A one-dimensional cluster A₂B₂ with contact forces

The real line holds two bosons A of mass 9 and two bosons B of mass 2. H = Σpᵢ²/2mᵢ + Σgᵢⱼδ(xᵢ − xⱼ) over six pairs (ħ = 1), where g(AA) = −2, g(AB) = −3 and g(BB) = −1. Is A₂B₂ stable, and where is the bottom E of its spectrum?

Decimal bounds, including those on the margin of stability, are rounded outwards (lower ones down, upper ones up). Percentages come from the printed bounds.

A pair of reduced mass μ has the cusp exp(−κ|x|), with κ = −μg: κ(AA) = 2 × 9/2 = 9, κ(AB) = 3 × 18/11 = 54/11 and κ(BB) = 1 × 1 = 1. So A₂ is bound at −½ × 9 × 2 = −9, AB is bound at −½ × 54/11 × 3 = −81/11 and B₂ is bound at −½ × 1 × 1 = −1/2.

Hall–Post: the internal kinetic energy is the sum of the pairs' relative ones with weights (mᵢ + mⱼ)/22, and each weight divides that pair's energy. That gives E ≥ −9/(9/11) − 4 × (81/11)/(1/2) − (1/2)/(2/11) = −3197/44 ≥ −72.6591.

Barta: E is at least the least Hψ/ψ of any positive ψ. The product ψ of the six cusps cancels every δ, and decays in each gap at the rate a = Σκ of the pairs spanning it. With vᵢ = −∂ᵢ ln ψ/mᵢ, the four orderings up to reflection have
ordering | a | v | Hψ/ψ = −Σ½mv² | probability
AABB | 207/11, 216/11, 119/11 | −23/11, −1/11, 97/22, 119/22 | −4761/242 − 9/242 − 9409/484 − 14161/484 = −1505/22 | 0.3187
ABAB | 207/11, 218/11, 119/11 | −23/11, −1/2, 1, 119/22 | −4761/242 − 1/4 − 9/2 − 14161/484 = −1181/22 | 0.3158
ABBA | 207/11, 218/11, 207/11 | −23/11, −1/2, 1/2, 23/11 | −4761/242 − 1/4 − 1/4 − 4761/242 = −9643/242 | 0.0908
BAAB | 119/11, 218/11, 119/11 | −119/22, −1, 1, 119/22 | −14161/484 − 9/2 − 9/2 − 14161/484 = −16339/242 | 0.2747
The least value, in AABB, proves E ≥ −1505/22 ≥ −68.4091. The probabilities go as 1/Πa, halved for ABBA and BAAB with no separate mirror image, and averaging with their unrounded values gives E ≤ −60.9201.

The v need not be a gradient. Squaring ∂ᵢ + mᵢvᵢ proves E ≥ −max Σ½mv² whenever the separation speeds of two neighbours, before and after their exchange, add up to at least −2g: 4 for AA, 6 for AB and 2 for BB. The optimum rounds to this, with v reversed and negated in mirror images.
ordering | v | Σ½mv²
AABB | −2.03, −0.03, 4.11, 5.11 | 61.5523
ABAB | −2.39, −0.52, 1.34, 5.24 | 61.51265
ABBA | −2.6, −0.5, 0.5, 2.6 | 61.34
BAAB | −5.13, −1, 1, 5.13 | 61.6338
In AABB, for instance, AA has 2 × 2 = 4, AB has 4.14 + 1.86 = 6 with ABAB and BB has 2 × 1 = 2. Hence E ≥ −61.6338.

For an upper bound, let the rate in a gap depend freely on the two groups that it separates: a = 19.8 for A–AB₂, 10.4 for B–A₂B, 18.9 for A₂–B₂ and 20.7 for AB–AB.
ordering | probability, rounded to sum to 1 | v | Σ½mv² | contacts Σga
AABB | 0.3309 | −2.2, 0.1, 4.25, 5.2 | 66.93 | −39.6 − 56.7 − 10.4 = −106.7
ABAB | 0.3021 | −2.2, −0.45, 103/90, 5.2 | 54.92 | −59.4 − 62.1 − 31.2 = −152.7
ABBA | 0.0794 | −2.2, −0.45, 0.45, 2.2 | 43.97 | −59.4 − 20.7 − 59.4 = −139.5
BAAB | 0.2876 | −5.2, −103/90, 103/90, 5.2 | 65.87 | −31.2 − 41.4 − 31.2 = −103.8
The unrounded entries give E ≤ −61.1950, and sums of 3, 8 and 24 such functions, with identical particles told apart and then symmetrized, give −61.2310, −61.3101 and −61.3164 (1.3 s).

Against E ≤ −61.3164, relative gaps are 18% for Hall–Post, 12% for Barta and 0.38% for the unrounded v, whose bound is −61.5518 (10 ms). Uncertified, the optimum's multipliers (and the trial state) give probability 0.350 (0.338) to AABB, 0.286 (0.299) to ABAB and 0.300 (0.290) to BAAB, the trial state's three likeliest orderings, while ⟨δ⟩ is 12.16 (12.41) for AA, 7.80 (7.73) for AB and 5.14 (5.10) for BB.

The same bound on the fragments gives thresholds of at least −32.4262 for B + A₂B, at least −17.7032 for A + AB₂, −162/11 for AB + AB and −19/2 for A₂ + B₂. So A₂B₂ is stable, by at least 28.8902, or about 47% of |E|.